Glauber dynamics of the Ising antiferromagnet in a field on the body-centred cubic lattice

Every site of the body-centred cubic lattice (each site has 8 neighbours) has a spin + or −. A configuration's weight has a factor 3/4 per bond with equal spins and 3 per +. At rate 1 each site is redrawn given the rest. Bound the generator's least nonzero decay rate Δ, for all large periodic systems whose sides are multiples of 6 cells.

All bounds and ranges are rounded outwards (lower limits down, upper ones up). The percentage width comes from the printed bounds.

Dobrushin's bound. A one-site difference between two coupled copies heals at rate 1. It spreads to a neighbour no faster than its influence, the total variation by which it changes that neighbour's law. So Δ ≥ 1 − Σ influence. Throughout, outside neighbours are treated as independent, even if shared or adjacent, which only adds cases. A site's law, as one neighbour (the partner) changes, with one row for each value of its odds:
other neighbours | odds +:− without the partner | P(+) if the partner is +, − | influence (decimals rounded up)
+++++++ | 6561:16384 | 19683/85219, 2187/6283 | 0.1172
++++++− | 729:1024 | 2187/6283, 243/499 | 0.1389
+++++−− | 81:64 | 243/499, 27/43 | 0.1410
++++−−− | 9:4 | 27/43, 3/4 | 21/172
+++−−−− | 4:1 | 3/4, 16/19 | 7/76
++−−−−− | 64:9 | 16/19, 256/283 | 336/5377
+−−−−−− | 1024:81 | 256/283, 4096/4339 | 0.0395
−−−−−−− | 16384:729 | 4096/4339, 65536/67723 | 0.0238
With the largest influences rounded up, 1 − (8·0.141) is about −0.13, so it fails.

Pairs. Minus the generator is a sum H of projectors hₓ = 1 − (conditional average over site x), which commute unless adjacent, so H² ≥ H + Σ{h,h′} over bonds. Also {h,h′} ≥ −c(h + h′), with c the two sites' maximal correlation given the rest. The largest distinct values:
their odds without each other | joint weights | c²
81:64, 81:64 | [[6561,6912], [6912,4096]] | 0.01986
So the largest c equals the largest influence, and this gains nothing on Dobrushin.

Clusters. A semidefinite program shares the products in H² among the bonds and the connected sets of k sites, so that each set's Σb{h,h′} + Σah is ≥ 0 for every boundary. Then Δ ≥ 1 − Σa, summed over the sets that contain a site.
k | shapes | boundary cases | Δ ≥ (each a constant) | Δ ≥ (each a depends on the neighbours) | unknowns in the latter | seconds
2 | 1 | 36 | fails (≈ −0.13) | fails (≈ −0.0091) | 16 | 0.09
3 | 1 | 288 | fails (≈ −0.12) | 0.00862 | 55 | 1
4 | 3 | 2758 | fails (≈ −0.11) | 0.0162 | 129 | 54
Without the positive products of non-neighbours, k = 4 gives 0.0106.

Upper bound. Δ ≤ ⟨H²⟩/⟨H⟩ for any test function. Take Σεₓuₓ, with u = 1, −1 on +, − and ε alternating in sign. With dₓ = hₓuₓ, the ratio is 1 + 2Σ_bonds Re(ε*ε′)⟨dd′⟩/Σ_sites |ε|²⟨d²⟩. Each average lies between its extremes over all boundary conditions of a surrounding patch:
patch | ⟨d²⟩ | ⟨dd′⟩ | Δ ≤
16 sites (0.2 s) | 0.406 to 0.913 | 0.048 to 0.123 | 0.580
20 sites (3 s) | 0.415 to 0.906 | 0.05 to 0.121 | 0.559
Per cell, the last is 1 + (−8·0.05)/(0.906). So 0.0162 ≤ Δ ≤ 0.559, a width of 97% of the upper bound.